The number of promoted electrons in FNS from density matrices under an energy cap

FNS lies in the yz plane, with z pointing from N to S and F on the +y side. It has F–N = 1.41 Å, N–S = 1.56 Å and ∠FNS = 112°. Ĥ is the Coulomb Hamiltonian of 10 electrons (22 more are frozen) in 8 orbitals: 2a″² 11a′² 12a′² 3a″² 13a′² of Hartree–Fock (RHF) in cc-pVDZ, and the 3 virtual combinations closest to the STO-3G space. Its rounded integrals define a finite-basis problem, not the continuum one. Energies are in mEh, with totals counted from E(RHF) = −551.275 Eh. The Fock levels are 2a″ −702 (83% on F), 11a′ −682 (41% on S), 12a′ −540 (49% on N), 3a″ −484 (49% on S), 13a′ −405 (84% on S), 4a″ 56, 14a′ 317 (55% on N) and 15a′ 434 (55% on S). Percentages are uncertified weights of orbitals on atoms and, below, of vectors in excitations i → a of the RHF determinant (only the largest are listed).

ψ is the lowest of 606 ¹A′ states (in Cs), and A is the number of promoted electrons, the total occupation of the orbitals that RHF leaves empty. Operators are projected on these states. Enclose ⟨A⟩ in ψ by semidefinite programs over the 583 elements of the one- and two-electron density matrices, given the electron number N, the spin S and an upper bound U on the energy. Bounds are rounded outwards. Widths are taken from the printed bounds; other table entries, intermediate steps and diagnostics use unrounded values.

The one-electron matrix of A has the rounded eigenvalues 0 (×5), 1 (×3). Filling the unrounded ones from either end with 5 pairs gives A₋ = 0 ≤ A ≤ A₊ = 6. Every state has ⟨O†O⟩ ≥ 0 for O ~ aa (D), a†a† (Q) and a†a (G), and ⟨O†O + OO†⟩ ≥ 0 for aaa (T1) and a†aa (T2). For O ~ a†a that keep its spin and spatial symmetry, the eigenstate ψ also obeys 13 Brillouin equations ⟨[Ĥ, O]⟩ = 0 (B) and, being the lowest, stability, ⟨[O†, [Ĥ, O]]⟩ ≥ 0 (St). So ⟨A⟩ lies between the extremes of A over all density matrices that pass these tests and have ⟨Ĥ⟩ ≤ U; no gap is needed. With U = −88.72, from full CI, verified dual solutions give these intervals, whose widths are in units of 0.178, the distance from RHF's 0 to the uncertified true 0.178:
conditions | largest block | seconds | energy ≥ | ⟨A⟩ | width
D and occupations ≤ 2 | 21 | 0.58 | −5192 | [A₋, A₊] | 34
DQ | 21 | 1.0 | −548 | [0.01, 3.68] | 21
DQG | 34 | 2.7 | −97.5 | [0.09, 0.38] | 1.6
DQG + B | 34 | 2.9 | −97.5 | [0.10, 0.38] | 1.6
DQG + T1 + T2 | 260 | 110 | −89.22 | [0.153, 0.212] | 0.33
DQG + T1 + T2 + B | 260 | 110 | −89.22 | [0.153, 0.211] | 0.33

B removes 3.4% of the DQG width. It cannot raise the energy bound, since the relaxed set is closed under orbital rotations. T1 and T2 take the distance from that bound to U from 8.78 to 0.5, for which a square-root law predicts a width of 0.29×√(0.5/8.78) ≈ 0.069; it is 0.059. Keeping occupations between 0 and 2, DQG + B gives [0.09, 0.43] without D, [0.07, 0.73] without Q and [0.01, 3.66] without G.

On states of this N and S, with the squares O†O sorted by O's spin, the DQG certificates read, with rounded multipliers, A − 0.09 ⪰ 0.00517(U − Ĥ) + squares, whose mean in ψ includes 56% from singlet G, 16% from singlet Q and 15% from triplet G; and 0.38 − A ⪰ 0.0111(U − Ĥ) + squares, whose mean in ψ includes 58% from singlet G, 20% from singlet Q and 8.6% from triplet G. DQG's extreme one-electron density matrices (uncertified) differ most in:
element | of A | at the minimum | in ψ | at the maximum
4a″ | 1 | 0.058 | 0.113 | 0.254
3a″ | 0 | 1.955 | 1.906 | 1.824
13a′–14a′ | 0 | 0.045 | 0.080 | 0.141
13a′ | 0 | 1.988 | 1.978 | 1.912
The minimum has |⟨[Ĥ, O]⟩| = 18 for the rotation of 13a′ into 14a′, and a violated doublet T2 condition, led by a†(11a′) a(13a′) a(4a″). The maximum has |⟨[Ĥ, O]⟩| = 25 for the rotation of 13a′ into 14a′, and a violated doublet T2 condition, led by a†(14a′) a(15a′) a(4a″).

Looser caps give these intervals, beside the extremes over genuine states under the same cap:
cap U | all ¹A′ states (uncertified) | DQG | DQG + B | DQG + B + St
none | – | [A₋, A₊] | [A₋, 5.83] | [A₋, 4.45]
0 (RHF) | [0.00, 0.82] | [A₋, 1.08] | [A₋, 1.07] | [A₋, 1.07]
−83.5 (CISD) | [0.10, 0.28] | [0.07, 0.43] | [0.07, 0.43] | [0.07, 0.43]
−88.72 (full CI) | [0.1733, 0.1821] | [0.09, 0.38] | [0.10, 0.38] | [0.10, 0.38]

With no cap, B and St leave 74% of DQG's interval, and B alone 97%. Every other configuration has A ≥ 1, so the RHF determinant has a weight of at least 0.789 in ψ.